A spin-1 Coulomb problem with Rashba coupling

In effective atomic units, H = ½p² + 1.5(S_xp_y − S_yp_x) − 1/r, with spin-1 matrices S. Enclose E, the lowest level with J_z = L_z + S_z = 1 and odd parity in z, in the 3D continuum.

Bounds are rounded outwards (lower ones down, upper ones up). Gaps and percentages come from the printed numbers.

Without the attraction, H₀ has the lowest band ½p² − √((1.5p_y)² + (1.5p_x)²). Its minimum is at |p| = 1.5, where the energy is E₀ = −1.5²/2 = −1.125.

Absorbing the coupling into a matrix gauge field costs at most (2.25 + 2.25)/2, so the diamagnetic inequality in z > 0 gives E ≥ −0.125 − 2.25 = −2.375. Giving 0.125p² to the attraction puts its lowest level in this sector, n = 2, at −0.125/0.25. Then the band of H₀ − 0.125p² starts at −1.5²/1.5 = −1.5. Together, E ≥ −2.0000. From above, the trial function r e^(−λr) with nℓ, m, spin = 2p, 0, +1 has ⟨H⟩ = 0.5λ² − 0.5λ, and λ = 0.5 gives E ≤ −0.125.

To prove E ≥ ε, show that H − ε has no negative eigenvalue. For a share t of the kinetic energy, write H − ε = [t(p² + λ²)/2 − 1/r] + W. The bracket is diagonal in the Sturmians, which are Coulomb functions with the common exponent λ and ⟨1/r⟩ = 1. Its entries are tλn − 1, with n = radial nodes + ℓ + 1, so only the first few are negative. If W ≥ 0, then W ≥ WP(PWP)⁻¹PW for any projector P (Aronszajn), and with P on a few Sturmians that leaves a finite matrix. For one function φ, with w = ⟨s, Wφ⟩ on each Sturmian s, the determinant changes sign, so that one negative eigenvalue is lifted, if ⟨φ, Wφ⟩ + Σw²/(tλn − 1) < 0. Sturmians left out of a table have w = 0.

Take t = 0.2, λ = 1.8 and ε = −1.74. Then the band of H₀ − 0.1p² starts at −1.5²/1.6 = −45/32. That is at least ε + tλ²/2 = −1.416, so W ≥ 0. For the single Sturmian φ with nℓ, m, spin = 2p, 0, +1,
  Wφ = [2.88/r + 0.12 + 1.5(S_xp_y − S_yp_x)]φ.
The table has each operator's element between s and φ at λ = 1. By scaling, w is their sum with the weights 0.12/1.8 ≈ 0.066667 and 1.5, plus 2.88 for s = φ.
s (nℓ, m, spin) | overlap | S_xp_y − S_yp_x | w | tλn − 1 | w²/(tλn − 1)
2p, 0, +1 | 2 | 0 | 3.013 | −0.28 | −32.42
3p, 0, +1 | −1 | 0 | −0.06667 | 0.08 | 0.05556
3d, 1, 0 | 0 | −1 | −1.500 | 0.08 | 28.13
The last column and ⟨φ, Wφ⟩ = 3.013 add up to −1.2 < 0. That lifts the bracket's only negative entry, so E ≥ −1.74.

Now P takes all Sturmians with n ≤ N. The upper bound is Rayleigh–Ritz's in the same shells, with its own λ, and both are checked in interval arithmetic.
N | functions | λ | t | lower | upper | gap/binding | seconds, given λ
2 | 1 | 1.8 | 0.2 | −1.74 | −0.1 | 8.7 | 0.007
3 | 3 | 1.8 | 0.17 | −1.64 | −0.53 | 5.9 | 0.008
4 | 7 | 1.8 | 0.14 | −1.54 | −0.97 | 3.0 | 0.008
6 | 19 | 1.8 | 0.102 | −1.43 | −1.20 | 1.2 | 0.01
8 | 37 | 1.8 | 0.084 | −1.370 | −1.274 | 0.51 | 0.01
11 | 75 | 1.5 | 0.086 | −1.328 | −1.3044 | 0.13 | 0.01
15 | 147 | 1.5 | 0.08 | −1.3145 | −1.31193 | 0.014 | 0.03
21 | 300 | 1.5 | 0.08 | −1.312917 | −1.312860 | 3.0e-4 | 0.09
29 | 588 | 1.5 | 0.08 | −1.31288600 | −1.31288572 | 1.5e-6 | 0.4
The binding energy obeys 0.18788572 ≤ E₀ − E ≤ 0.18788600, and relative gaps use its lower end. The earlier lower bounds fall short of the best upper one by 565% (diamagnetic inequality), 366% (shared kinetic energy) and 227% (one-function projection).

Perturbation theory from −1/8 adds −1.125 (ℓ = 2) at second order. Its total, −1.2500, is above the best upper bound by 33% of the binding energy.

Keeping only the lowest angular momenta, at N = 21 and the same λ, with t searched afresh:
max ℓ | its weight in ψ at N = 29 (uncertified) | lower | upper
1 | 0.0529 | −1.76 | −0.1
2 | 0.1706 | −1.64 | −0.55
3 | 0.2024 | −1.52 | −1.01
4 | 0.1721 | −1.47 | −1.13
5 | 0.1407 | −1.43 | −1.223

The best Ritz function's moments (uncertified), with the first trial's in brackets, are ⟨1/r⟩ ≈ 0.339 (0.250), ⟨r⟩ ≈ 3.66 (5.00), ⟨S_xp_y − S_yp_x⟩ ≈ −1.52 (0) and ⟨S_z⟩ ≈ 0.0167 (1.00).

Other levels, bounded the same way:
sector | level | lower | upper | level − E ≥ | ≤
J_z = 0, even in z | 1 | −1.96528 | −1.96527 | −0.65240 | −0.65238
J_z = 1, even in z | 1 | −1.77910 | −1.77909 | −0.46622 | −0.46620
J_z = 2, even in z | 1 | −1.50571 | −1.50568 | −0.19283 | −0.19279

The sector's lowest level of H + g(S_xp_y − S_yp_x) is concave in g, and its slope is the mean ⟨S_xp_y − S_yp_x⟩. So the chords between lower bounds at ±g and E ≤ −1.31288572 enclose that mean.
g | lower at g | lower at −g | mean ≥ | ≤
0.4 | −2.00094690 | −0.78076128 | −1.73 | −1.33
0.04 | −1.37464088 | −1.25269136 | −1.544 | −1.504
0.005 | −1.32052000 | −1.30527638 | −1.5269 | −1.5218